Ground-state energy of a 3:1 mixture of point ions with Z = 1 and 13 in 3 dimensions

Classical point ions of the species P and Q, with charges Z = 1 and 13, fill space in the proportions 3:1. The pair energy is Z_i Z_j/r. A rigid background of charge density −1 neutralizes them, so a formula unit takes the volume 16. Bound E₀, the infimum of the energy per formula unit P₃Q over all periodic arrangements, with any cell.

Bounds are rounded outwards (lower ones down, upper ones up). Gaps and other differences come from the printed bounds.

Spread each charge over a ball of radius a. That can only lower the repulsions, and the smeared system's field energy is nonnegative. Undoing the self-energy and the change in the background's attraction leaves −3Z²/(5a) − 2πZa²/5 per particle (Onsager, Lieb and Narnhofer). With one radius for all, the best volume is ΣZ²/ΣZ = 172/16, so a = 1.369 and E₀ ≥ −113.07 (bounds use the unrounded a). It's better to let each cover just the background that it neutralizes, which gives −0.9Z²/a:
species | a | bound per particle | number
P | 0.62035 | −1.45080 | 3
Q | 1.4587 | −104.27439 | 1
The sum is E₀ ≥ −108.627.

Neutral crystals can coexist as thick slabs, and their energies add. The table gives Ewald energies per particle. It has the pure crystals and the best compounds tried (overall or for this composition), whose free parameters are tuned within a range.
formula | structure type | if unmixed | change | value, at most
P | bcc | – | – | −1.444230
Q | bcc | – | – | −103.802745
PQ | rock salt | −52.623488 | −0.16 | −52.782845
PQ | NiAs (c/a = 1.63) | −52.623488 | −0.16 | −52.782355
P₂Q | AlB₂ (c/a = 0.96) | −35.563735 | −0.015 | −35.579048
P₃Q | BiF₃ | −27.033859 | 0.033 | −27.000537
P₃Q | Cr₃Si | −27.033859 | 0.048 | −26.986199
P₃Q | Na₃As (c/a = 1.6) | −27.033859 | 0.28 | −26.754314
P₆Q | CaB₆ | −16.066875 | −0.053 | −16.119462
The lowest combination with the right composition is (3/5) PQ + (2/5) P₆Q, with E ≤ −108.4739. Here PQ is Fm-3m with a = 3.826, P at (0, 0, 0), Q at (1/2, 1/2, 1/2). Here P₆Q is Pm-3m with a = 2.668, Q at (0, 0, 0), P at (0.204, 1/2, 1/2). This state is 0.1531 above the better smearing bound. Overlaps account (from unrounded values) for 1.2% (P–P), 4.2% (P–Q) and 19.0% (Q–Q), and field energy for the rest.

More generally, replace each pair energy by a smooth h_ij(r) that is no larger. If the matrix of Fourier transforms ĥ_ij(k) is positive semidefinite, the sum of h over all pairs and self-pairs is a sum of squares over k, so keeping k = 0 alone gives E₀ ≥ [Σ n_i n_j ∫(h_ij − v_ij)/16 − Σ n_i h_ii(0)]/2, where n = 3, 1 and v_ij is the true pair energy. A semidefinite program takes h_ij as a Gaussian-smoothed pair energy plus a polynomial in r² times a Gaussian, and interval arithmetic verifies it. Its dual is the relaxed optimum, a set of neighbour shells (uncertified, and counted only above 0.02 neighbours) that no crystal need have. The uniform balls aren't among these functions, which is why a low degree can do worse. The table has the nearest shell of each kind of pair. Gaps are relative to the size of the upper bound.
method | P around P | Q around P | Q around Q | lower bound | gap | seconds (per Gaussian width)
one radius | – | – | – | −113.07 | 4.2% | –
own radii | – | – | – | −108.627 | 0.14% | –
degree 3 | 15.9 at 1.18 | – | – | −109.437 | 0.89% | 0.5
degree 7 | 2.84 at 1.10 | 5.04 at 1.94 | 10.8 at 2.76 | −108.575 | 0.093% | 1.2
degree 15 | 2.64 at 1.12 | 5.05 at 1.93 | 9.99 at 2.74 | −108.5392 | 0.060% | 1.6
degree 25 | 2.68 at 1.12 | 5.03 at 1.93 | 9.93 at 2.74 | −108.5352 | 0.057% | 2.6
So −108.5352 ≤ E₀ ≤ −108.4739. For comparison, PQ has 12 P around P at 2.71, 6 Q around P at 1.91 and 12 Q around Q at 2.71; P₆Q has 1 P around P at 1.09, 4 Q around P at 1.96 and 6 Q around Q at 2.67.

Do the species mix? For one species with Z = 1 at density 1, the same method proves an energy ε of at least −1.448107 per particle. By scaling, a fully separated state, whatever its crystals, has E ≥ Σ n Z^(5/3) ε ≥ −108.4257, and the pure crystals above give E ≤ −108.1354. The combination above is lower, so mixing saves between 0.0482 and 0.3998 per formula unit.